Effective mass along ∇z from the ground state's density, in an orthorhombic lattice with space group Pmn2₁

In the infinite continuum, H = −∇² + (∇²√ρ)/√ρ has ground state √ρ, where

ρ = 1 − 0.35 C₁ − 0.25 C₂ + 0.5 C₃ − 0.25 C₄
C₁ = cos y
C₂ = cos x sin y
C₃ = sin y sin z
C₄ = cos x cos z

The coordinates are the phases of the reciprocal basis vectors, in which ∇² = ∂x² + 0.75∂y² + 1.25∂z². For small k along ∇z the lowest band is φ|k|². Bound φ = m/m*, which is also a mean-field condensate's superfluid fraction at this density.

Bounds are rounded outwards (lower ones down, upper ones up). Percentages come from the printed numbers.

For periodic u, the state √ρ exp(iκ(z + u)) has energy κ²J, where J = ⟨ρ|∇(z + u)|²⟩ is a mean over the cell. The best u is exact to order κ², so φ = min J/1.25. Subdividing the cell proves 0.1 ≤ ρ ≤ 1.9, so φ ≥ 0.1. By Cauchy–Schwarz, any conserved current also gives a lower bound. A uniform one gives φ ≥ 1/⟨1/ρ⟩ ≥ 0.79, and straight streamlines (Leggett) the mean of each line's harmonic mean, φ ≥ 0.90. At fixed z, ρ averages to 1, so no u(z) improves on φ ≤ 1.

Any u has a residual r = ∇·ρ∇(z + u), and correcting it would lower J by exactly ⟨r (−∇·ρ∇)⁻¹ r⟩. Replacing ρ there by its extremes puts the minimum between J − R/0.1 and J − R/1.9, where R = ⟨r (−∇²)⁻¹ r⟩. These 13 waves are needed, with −∇²f = tf:

wave | t | mean square
f₁ = sin y cos z | 2 | 1/4
f₂ = cos x sin z | 2.25 | 1/4
f₃ = cos x sin y | 1.75 | 1/4
f₄ = sin y sin z | 2 | 1/4
f₅ = cos x cos z | 2.25 | 1/4
f₆ = cos x cos y sin z | 3 | 1/8
f₇ = sin 2y cos z | 4.25 | 1/4
f₈ = sin 2z | 5 | 1/2
f₉ = cos x cos 2y cos z | 5.25 | 1/8
f₁₀ = cos 2x sin y sin z | 6 | 1/8
f₁₁ = cos x sin y cos 2z | 6.75 | 1/8
f₁₂ = cos 2y sin 2z | 8 | 1/4
f₁₃ = cos 2x sin 2z | 9 | 1/4

∇z·∇C₁ = 0, ∇z·∇C₂ = 0, ∇z·∇C₃ = 1.25 f₁ and ∇z·∇C₄ = −1.25 f₂. So u = 0 has r = 0.625 f₁ + 0.3125 f₂ and R = 0.625²×(1/4)/2 + 0.3125²×(1/4)/2.25 ≈ 0.05968, giving 0.522 ≤ φ ≤ 0.975, which gains nothing from below. Next vary u in f₁ and f₂.

−∇·(C₁∇f₁) = (11/8) f₇
−∇·(C₂∇f₁) = (5/8) f₅ − (11/8) f₉
−∇·(C₃∇f₁) = (5/8) f₈ − f₁₂
−∇·(C₄∇f₁) = (3/8) f₃ + (13/8) f₁₁
−∇·(C₁∇f₂) = (9/4) f₆
−∇·(C₂∇f₂) = (5/8) f₄ + (13/8) f₁₀
−∇·(C₃∇f₂) = (1/2) f₃ − (7/4) f₁₁
−∇·(C₄∇f₂) = (5/8) f₈ + (9/8) f₁₃

With coefficients c₁ and c₂, J = 1.25 − 0.3125 c₁ − 0.15625 c₂ + 0.5 c₁² + 0.5625 c₂². Near its minimum, u = 0.31 f₁ + 0.14 f₂ has J ≈ 1.1903 and
r = 0.005 f₁ − 0.0025 f₂ − 0.0059375 f₃ + 0.021875 f₄ + 0.0484375 f₅ + 0.11025 f₆ + 0.1491875 f₇ − 0.075 f₈ − 0.1065625 f₉ + 0.056875 f₁₀ + 0.2484375 f₁₁ + 0.155 f₁₂ + 0.039375 f₁₃.
Then R ≈ 0.00498 (its largest parts being 26% from f₇, 23% from f₁₁ and 15% from f₁₂), so 0.912 ≤ φ ≤ 0.951. The best u has the symmetry of ∇z·∇ρ, and all such waves up to a cutoff give:

symmetrized waves in u | J/1.25 ≤ | φ ≥ | φ ≤ | width/(1 − φ) | time
6 with t ≤ 2.25 | 0.952 | 0.913 | 0.950 | 70% | 1 ms
16 with t ≤ 5 | 0.950 | 0.928 | 0.949 | 40% | 0.9 ms
39 with t ≤ 9 | 0.9475 | 0.9441 | 0.9474 | 6.2% | 1 ms
90 with t ≤ 17 | 0.94709 | 0.94637 | 0.94706 | 1.3% | 2 ms
200 with t ≤ 29.75 | 0.946985 | 0.946888 | 0.946980 | 0.17% | 4 ms
445 with t ≤ 51.75 | 0.9469677 | 0.9469603 | 0.9469673 | 0.013% | 11 ms
584 with t ≤ 62.75 | 0.9469668 | 0.9469636 | 0.9469666 | 0.0057% | 18 ms

So 1.0560034 ≤ m*/m ≤ 1.0560068. Second order in ρ − 1 gives 1 − 0.05968/1.25, which is provably too high, by about 10% of 1 − φ. Along ∇x, φ lies in [0.9822, 0.9823], so that direction is lighter. Along ∇y, φ lies in [0.8985, 0.8986], so that direction is heavier.

Changing the modulation gives:

ρ | second order | certified φ
1 − 0.175 C₁ − 0.125 C₂ + 0.25 C₃ − 0.125 C₄ | 0.9881 | [0.9877, 0.9878]
1 − 0.25 C₂ + 0.5 C₃ − 0.25 C₄ | 0.9523 | [0.9491, 0.9492]
1 − 0.35 C₁ + 0.5 C₃ − 0.25 C₄ | 0.9523 | [0.9480, 0.9481]
1 − 0.35 C₁ − 0.25 C₂ − 0.25 C₄ | 0.9913 | [0.9906, 0.9907]
1 − 0.35 C₁ − 0.25 C₂ + 0.5 C₃ | 0.9609 | [0.9573, 0.9574]